CH₃ torsion in (Z)-1-chloropropene: the A–E splitting

The CH₃ group of (Z)-1-chloropropene (SMILES C/C=C\Cl) turns about its C–C bond. In cm⁻¹, on 2π-periodic functions,

H = −5.46 d²/dφ² + V, V = 187(1 − cos 3φ)/2 + 11(1 − cos 6φ)/2.

V was fitted to MP2/def2-TZVP energies along a relaxed scan, and F = 5.46 comes from the reduced moment of inertia; the rounded numbers define H.

H mixes the waves exp(imφ) only within a class of m modulo 3. Let E_A and E_E be the lowest levels for m ≡ 0 and m ≡ 1, and bound δ = E_E − E_A. All claims are about this model, not about experiment.

Bounds, including derived ones, are rounded outwards (lower ones down, upper ones up). Widths, ratios and the difference of two Ritz values come from the printed numbers.

With c = cos 3φ, V = 104.5 − 93.5c − 11c² ≥ 0. The positive function exp(bc) has local energy Hψ/ψ = V + 49.14(bc − b²(1 − c²)). At b = 0.93 that is 61.99881 − 47.7998c + 31.50119c², least at c = 0.759, so by Barta's inequality both levels are at least 43.86.

In plane waves the diagonal is 5.46m² + 99, and m is coupled to m ± 3 by −46.75 and to m ± 6 by −2.75. For E_E keep the 3 waves m = −2, 1, 4, whose diagonal entries are 120.84, 104.46, 186.36. The lowest eigenvector of this block is about (0.556, 0.780, 0.287), and gives E_E ≤ 54.0.

Since V ≥ 0 and E_E ≤ 54, on the omitted waves H − E_E is at least the diagonal matrix 5.46m² − 54, which is 82.5 at m = −5, 213.54 at m = 7, 295.44 at m = −8 and 492 at m = 10, and larger beyond. Eliminating them (a Schur complement) therefore takes at most Σₘ H_am H_mb/(5.46m² − 54) from the block, as a matrix in a and b. The corners lose 46.75²/82.5 + 2.75²/295.44 = 26.517 at m = −2 and 46.75²/213.54 + 2.75²/492 = 10.250 at m = 4; the off-diagonal entries beside them lose 1.56 and 0.602, and the diagonal loses 0.127 at m = 1. With 41.5 subtracted from its diagonal, the lowered block has the positive pivots 52.82, 18.65, 1.2. So E_E ≥ 41.5.

Keeping more waves of least |m| in each class gives:

waves | E_A | E_E | δ | width/final δ | time
1 | ≤ 99.0 | ≤ 104.5 | no bound | – | 1 ms
3 | [45.39, 52.13] | [41.5, 54.0] | [−11, 9] | 97 | 9 ms
5 | [48.15, 48.31] | [48.31, 48.62] | [0.00, 0.47] | 2.3 | 20 ms
7 | [48.1816, 48.1833] | [48.3884, 48.3926] | [0.2051, 0.2110] | 0.028 | 30 ms
9 | [48.1818229, 48.1818322] | [48.388966, 48.388995] | [0.207133, 0.207173] | 0.00019 | 40 ms
11 | [48.1818236, 48.1818238] | [48.3889687, 48.3889689] | [0.2071449, 0.2071453] | 1.9×10⁻⁶ | 70 ms

With 1 wave the omitted floor, 49.14 at |m| = 3, is not above the rounded upper bound 99, so E_A has no Schur bound. Barta's bound misses E_A by 4.3, or 21 times δ, and the Schur bound overtakes it with 3 waves. The two levels' brackets separate with 7 waves. The difference of two Ritz values is no bound: with 3 waves it is 1.9. For (Z)-1-chloropropene the splitting is 6.2100 to 6.2101 GHz, 0.0379 of the free rotor's value 5.46 cm⁻¹.

Changing one thing at a time:

change | waves | E_A | δ | lower end/0.2071449
CD₃ (F = 2.82) | 13 | [35.742, 35.743] | [0.007857, 0.007858] | 0.0379
CT₃ (F = 1.95) | 15 | [30.087, 30.088] | [0.0007493, 0.0007494] | 0.00362
cos 6φ term dropped | 9 | [44.453, 44.454] | [0.228948, 0.228953] | 1.11
coefficient 187 lowered to 160 | 9 | [44.644, 44.645] | [0.3267, 0.3268] | 1.58
coefficient 187 raised to 220 | 11 | [52.146, 52.147] | [0.1223, 0.1224] | 0.590

Without the term in cos 6φ H is Mathieu's operator with q = 187/49.14 ≈ 3.80545. The deep-well formula 294.84·√(2/π)·q^(3/4)·exp(−4√q) gives 0.2618, which is 1.14 times the certified 0.228948.

Gaps and ratios use the printed bounds unless stated. Intermediate decimals and uncertified values are each rounded from full precision. The final splitting is the row with 11 waves.